Lehmann's bounds on two ¹A₁g levels of two electrons on six charges 2/3 (regular octahedron, R = 2.5 bohr)

Two electrons move in the continuum around fixed point charges: X(1) and X(2) are the poles of a regular octahedron with every edge R, and X(3), X(4), X(5) and X(6) go round its equator, where R = 2.5. In atomic units Ĥ = h₁ + h₂ + 1/r₁₂, with h = −∇²/2 − (2/3)/r_X(1) − (2/3)/r_X(2) − (2/3)/r_X(3) − (2/3)/r_X(4) − (2/3)/r_X(5) − (2/3)/r_X(6). Energies omit the Coulomb energy among the centres, 12·(4/9)/2.5 + 3·(4/9)/3.536 ≈ 2.510. The point group is Oh, with X(1) at (0, 1.77, 0) and the others placed by symmetry. In the sector ¹A₁g (totally symmetric), the levels are E₀ ≤ E₁ ≤ …, with each multiplet counted once. Enclose the lowest few together.

Energy bounds are rounded outwards (lower ones and ρ down, upper ones up), and certified gaps are rounded up. The height above E₀ and its percentage come from the printed bounds.

The states of h below −0.37 are counted by the eigenvalues above 1 of its Birman–Schwinger kernel. Expanding that in 1710 Sturmians, with a bound on the rest, shows that eigenvalue number 30 is at most 0.94, so there are only 29: 3×a₁g + 4×t₁u + 2×eg + 2×t₂g + t₂u + a₂u. Gaussian orbitals |i⟩ approximate those, and a₁g + eg + t₂g more, marked °, allow for correlation. Bounds on their residuals prove h ≥ Σ eᵢ|i⟩⟨i| − 0.37(1 − P), where P projects on all 35. These are the main ones used below, with their radius about the centre of charge and their e:

orbital | √⟨r²⟩ | e
1a₁g | 1.79 | −1.7392
1t₁u | 2.33 | −1.2793
1eg | 2.87 | −0.9139
2a₁g | 3.61 | −0.8572
2t₁u | 4.7 | −0.6453
3a₁g | 6.3 | −0.4985
4a₁g° | 4.6 | −0.2669

Without repulsion a configuration has its bare energy, the sum of its e. A state with an electron outside P is only known to lie above −1.7392 − 0.37 = −2.1092, a ceiling on every bound from these orbitals. Bazley's projection restores part of the repulsion: by Cauchy–Schwarz, 1/r₁₂ is at least the operator that is (Q r₁₂ Q)⁻¹ on a set Q of configurations and 0 elsewhere, so that replacement lowers every level.

Alone in Q, a configuration is lifted by 1/⟨r₁₂⟩, which is less than its true ⟨1/r₁₂⟩, while the others stay at their bare energies. The lowest few are:

sector | configuration | bare | ⟨r₁₂⟩ | bare + 1/⟨r₁₂⟩ | ⟨1/r₁₂⟩
¹A₁g | (1a₁g)² | −1.7392 − 1.7392 = −3.4784 | 2.335 | −3.05 | 0.544
¹A₁g | 1a₁g 2a₁g | −1.7392 − 0.8572 = −2.5964 | 3.661 | −2.32 | 0.387
¹A₁g | (1t₁u)² | −1.2793 − 1.2793 = −2.5586 | 2.925 | −2.22 | 0.506
¹A₁g | 1a₁g 3a₁g | −1.7392 − 0.4985 = −2.2377 | 6.085 | −2.07 | 0.233
¹A₁g | 1a₁g 4a₁g° | −1.7392 − 0.2669 = −2.0061 | 4.162 | −1.77 | 0.426
¹A₁g | 1t₁u 2t₁u | −1.2793 − 0.6453 = −1.9246 | 4.730 | −1.71 | 0.316
¹A₁g | (1eg)² | −0.9139 − 0.9139 = −1.8278 | 3.676 | −1.56 | 0.392

That projection supplies a ρ ≤ Eₙ. Take the lowest n Ritz functions ψ of K correlated Gaussians, with upper bounds λ and residuals r = (Ĥ − λ)ψ. If their matrix of (Ĥ − x)(Ĥ − ρ) has k negative eigenvalues, then at least k levels lie between x and ρ, so Eₙ₋ₖ > x. That is Lehmann's bound. Even with half its kinetic energy, h is certified to stay above −2. So with T the electrons' kinetic energy and any s > 0, Ĥ + c ≥ (T + s)/2 for c = 4 + s/2. Dividing the product by Ĥ + c gives a weighted bound, in which (ρ + c)μ takes the place of ‖r‖² when x is near λ, for a certified μ ≥ 2⟨r|(T + s)⁻¹|r⟩. For comparison, "one by one" estimates the gap from applying that to single functions from the top down, each taking as its ρ the better of the result for the level above and Bazley's bound on it.

¹A₁g has 4·5/2 (a₁g⊗a₁g) + 4·5/2 (t₁u⊗t₁u) + 3·4/2 (eg⊗eg) + 3·4/2 (t₂g⊗t₂g) + 1·2/2 (t₂u⊗t₂u) + 1·2/2 (a₂u⊗a₂u) = 34 configurations. With Q made from the lowest orbitals:

orbitals | size of Q | E₀ ≥ | E₁ ≥ | E₂ ≥
1 | 1 | −3.0502 | −2.5964 | −2.5586
4 | 2 | −3.0330 | −2.5964 | −2.2377
6 | 3 | −3.0319 | −2.5964 | −2.2377
7 | 5 | −3.0215 | −2.3039 | −2.2377
13 | 8 | −3.0187 | −2.2957 | −2.2377
19 | 16 | −3.0160 | −2.2908 | −2.1466
29 | 24 | −3.0150 | −2.2892 | −2.1429
30 | 28 | −3.0106 | −2.2823 | −2.1417
35 | 34 | −3.0092 | −2.2816 | −2.1352

Take n = 2, ρ = −2.136, s = 1 and c = 4.5. In brackets is each Ritz value's gap to its weighted lower bound, with both rounded outwards:

K | λ₀ | λ₁ | seconds
2 | −2.964 (0.172) | −2.235 (0.866) | 1
4 | −2.985 (0.070) | −2.257 (0.311) | 2.1
8 | −2.995 (0.014) | −2.267 (0.092) | 5.6
16 | −2.9970 (0.0026) | −2.269 (0.015) | 15
32 | −2.99735 (0.00033) | −2.2700 (0.0019) | 55

At K = 32, the certified gaps compare with the estimates from the matrix's diagonal alone:

level | ‖r‖²/(ρ − λ) | unweighted gap | μ(ρ + c)/(ρ − λ) | weighted gap | one by one
E₀ | 0.0284/0.86135 ≈ 0.033 | 0.034 | 0.000119·2.364/0.86135 ≈ 0.00033 | 0.00033 | 0.00037
E₁ | 0.0161/0.1340 ≈ 0.12 | 0.12 | 9.99×10⁻⁵·2.364/0.1340 ≈ 0.0018 | 0.0019 | 0.0018

level | leading configurations (uncertified) | best enclosure | height above E₀
E₀ | (1a₁g)² 94% | [−2.99768, −2.99735] | —
E₁ | 1a₁g 2a₁g 83%, 1a₁g 3a₁g 12% | [−2.2719, −2.2700] | [0.72545, 0.72768] (±0.15%)